A sum of squares for two coupled anharmonic coordinates

(a) A particle in two dimensions has H = −∇² + V with V = 9x⁴ + x²y²/4 − xy² + y² (ħ²/2m = 1). E₀ is its lowest energy. Enclose E₀ between a sum of squares and a Gaussian.
(b) As in (a), with V = 9x⁴ + x²y²/4 − xy² + 9y².

Bounds are rounded outwards (lower ones down, upper ones up). Gaps and percentages come from the rounded numbers as printed.

(a) For any real vector field W, H = ΣAᵢ†Aᵢ + U with Aᵢ = ∂ᵢ + Wᵢ and U = V + div W − |W|². So E₀ ≥ min U.

W = (2x, 0) has div W = 2 and |W|² = 4x², so
  U = 9x⁴ + x²y²/4 − xy² − 4x² + y² + 2
    = 9(x² − 2/9)² + (1/4)(xy − 2y)² + 14/9
and E₀ ≥ 14/9 > 1.555.

Upper bound. Let ψ² be Gaussian with variances (α, β) and mean (x₀, 0), so that its kinetic energy is 1/(4α) + 1/(4β). Here ⟨V⟩ = 9x₀⁴ + 54x₀²α + 27α² + x₀²β/4 + αβ/4 − x₀β + β. With α = 1/6, β = 1/2 and x₀ = 0, E₀ ≤ (3/2 + 1/2) + (3/4 + 1/48 + 1/2) = 157/48 < 3.271.

So 1.555 ≤ E₀ ≤ 3.271, a gap of 53% of the zero-point energy. Numerically (uncertified) E₀ ≈ 3.2112. On the same scale the lower bound misses it by 52%, and the upper by 1.9%.

(b) W = (5x/2, 5y/2) has div W = 5 and |W|² = 25x²/4 + 25y²/4, so
  U = 9x⁴ + x²y²/4 − xy² − 25x²/4 + 11y²/4 + 5
    = 9(x² − 25/72)² + (1/4)(xy − 2y)² + 7y²/4 + 2255/576
and E₀ ≥ 2255/576 > 3.91.

W = (2x, 11y/4) has div W = 19/4 and |W|² = 4x² + 121y²/16, so
  U = 9x⁴ + x²y²/4 − xy² − 4x² + 23y²/16 + 19/4
    = 9(x² − 2/9)² + (1/4)(xy − 2y)² + 7y²/16 + 155/36
and E₀ ≥ 155/36 > 4.30.

Upper bound. Here ⟨V⟩ = 9x₀⁴ + 54x₀²α + 27α² + x₀²β/4 + αβ/4 − x₀β + 9β. With α = 1/6, β = 1/6 and x₀ = 0, E₀ ≤ (3/2 + 3/2) + (3/4 + 1/144 + 3/2) = 757/144 < 5.26.

So 4.30 ≤ E₀ ≤ 5.26, a gap of 18% of the zero-point energy. Numerically (uncertified) E₀ ≈ 5.211. On the same scale the lower bounds 3.91 and 4.30 miss it by 25% and 17%, and the upper by 0.94%.